Closed-walk bounds for the Γ-matrix Kitaev model on a modulated diamond lattice, K = (3, 1, 2, 3)

Spins 3/2, each with five anticommuting Hermitian matrices Γ that square to 1, sit on an infinite diamond lattice with a periodic pattern of couplings. Its 3D cell has four sites (A1, A2, B1, B2), and B2(0,1,0) is B2 shifted by (0,1,0) cells. Each cell's eight bonds form four symmetry classes:
class 1, K₁ = 3: A1–A2 (making dimers)
class 2, K₂ = 1: A1–B1, A2–B2(0,1,0) (making dimers)
class 3, K₃ = 2: B1–B2(0,0,1) (making dimers)
class 4, K₄ = 3: A1–B1(1,0,0), A1–B1(0,1,0), A2–B2, A2–B2(−1,1,0) (making chains)
A site uses a different Γ for each of its bonds in H = Σ K ΓᵢΓⱼ. Bound the ground-state energy per site, e, without assuming a flux sector.

Bounds are rounded outwards (lower ones down, upper ones up), and any percentage after “over” down. Gaps come from the printed bounds.

Kitaev's mapping turns H into free Majorana fermions with conserved bond signs uᵢⱼ = −uⱼᵢ = ±1. For the best signs, e = −⟨|ε|⟩/2, averaged over the eigenvalues ε of Mᵢⱼ = iKuᵢⱼ. Row sums show |ε| ≤ 10. The moments μₙ = ⟨εⁿ⟩ count closed walks, and odd loops cancel against their reverses. Let w₁, w₂, w₃, w₄, w₅ be the mean product of iu around these loops, from −1 (π flux) to 1:
w₁: A1–A2–B2–A2(1,−1,0)–A1(1,−1,0)–B1(1,0,0), one hexagon a cell
w₂: A1–B1(1,0,0)–B2(1,0,1)–A2(1,0,1)–B2(0,1,1)–B1(0,1,0), one hexagon a cell
w₃: A1–A2–B2(0,1,0)–A2(0,1,0)–A1(0,1,0)–B1(0,1,0), two hexagons a cell
w₄: A2–B2–A2(1,−1,0)–B2(1,0,0)–A2(1,0,0)–B2(0,1,0), two hexagons a cell
w₅: A1–B1–B2(0,0,1)–A2(0,0,1)–B2(0,1,1)–B1(0,1,0), two hexagons a cell
With ΣK² = 28 at A1 and 23 at B1,
  μ₂ = 51/2
  μ₄ = 2203/2
  μ₆ = 55449 + 2187w₁ + 972w₂ + 486w₃ + 486w₄ + 216w₅
  μ₈ = 6023603/2 + 303264w₁ + 134784w₂ + 77760w₃ + 74520w₄ + 34560w₅ + 25272v
where −1 ≤ v ≤ 1 averages the twelve further loops a cell that 8 steps can trace.

Cauchy–Schwarz gives e ≥ −√μ₂/2 ≥ −2.5249. An even polynomial that touches t = |ε| from above at 4 and 8 uses more:
  180224 + 19200t² − 192t⁴ + t⁶ − 110592t = (t − 4)²(t − 8)²(176 + 24t + t²) ≥ 0.
Averaging gives 110592⟨|ε|⟩ ≤ 513785 + 2187w₁ + 972w₂ + 486w₃ + 486w₄ + 216w₅, which is at most 518132, at w₁ = 1, w₂ = 1, w₃ = 1, w₄ = 1 and w₅ = 1. So e ≥ −129533/55296 > −2.3426.

For a trial sector, take u = 1 along each bond as listed, but −1 on A1–B1 and A2–B2(0,1,0), repeated in every cell. Then w₁ = 1, w₂ = 1, w₃ = 1, w₄ = 1 and w₅ = 1, and this sector has μ₄ = 2203/2 and μ₆ = 59796. Hölder's inequality gives e ≤ −√(μ₂³/μ₄)/2 ≤ −1.9399, and polynomials under |ε| of degree 8, 12 and 32 give −2.1606, −2.2248 and −2.2767. An uncertified band sum is −2.2824.

Any even polynomial above |ε| on [0, 10] bounds e from below once every loop is given its worst flux. A linear program picks one of each degree, and Sturm's theorem checks it. The last two columns describe the uncertified optimum, and like the gap they use the loop relations.
degree | loop types | e ≥ | with loop relations | relative gap to −2.2767 | touches at t | w₁, w₂, w₃, w₄
2 | 0 | −2.5249 | −2.5249 | 11% | 5.0 | –
4 | 0 | −2.4149 | −2.4149 | 6.1% | 4.4, 10.0 | –
6 | 5 | −2.3360 | −2.3360 | 2.6% | 3.4, 7.6 | 1, 1, 1, 1
8 | 9 | −2.3243 | −2.3200 | 1.9% | 3.1, 7.1, 10.0 | 1, 1, 1, 1
10 | 43 | −2.3119 | −2.3038 | 1.2% | 2.7, 6.0, 8.5 | 1, 1, 1, 1
12 | 156 | −2.3115 | −2.2987 | 0.97% | 2.5, 5.5, 8.1, 10.0 | 1, 1, 1, 1
The 4780 loop relations at degree 12 are among the linear inequalities that follow when two loops' signs fix that of a third.

The best lower bound is the table's entry for degree 12 with loop relations, from a separate polynomial that isn't printed. So −2.2987 ≤ e ≤ −2.2767. At degree 12 with the loop relations, w₁ ≤ 0.11 would force e ≥ −2.2764, so over 55% of those hexagons have zero flux; and w₂ ≤ −0.43 would force e ≥ −2.2766, so over 28% of those hexagons have zero flux. The 0.022 between the bounds is too wide for this energy argument to fix the sign of w₂ or w₃. Only w₁, w₂ and w₃ were tested in this way.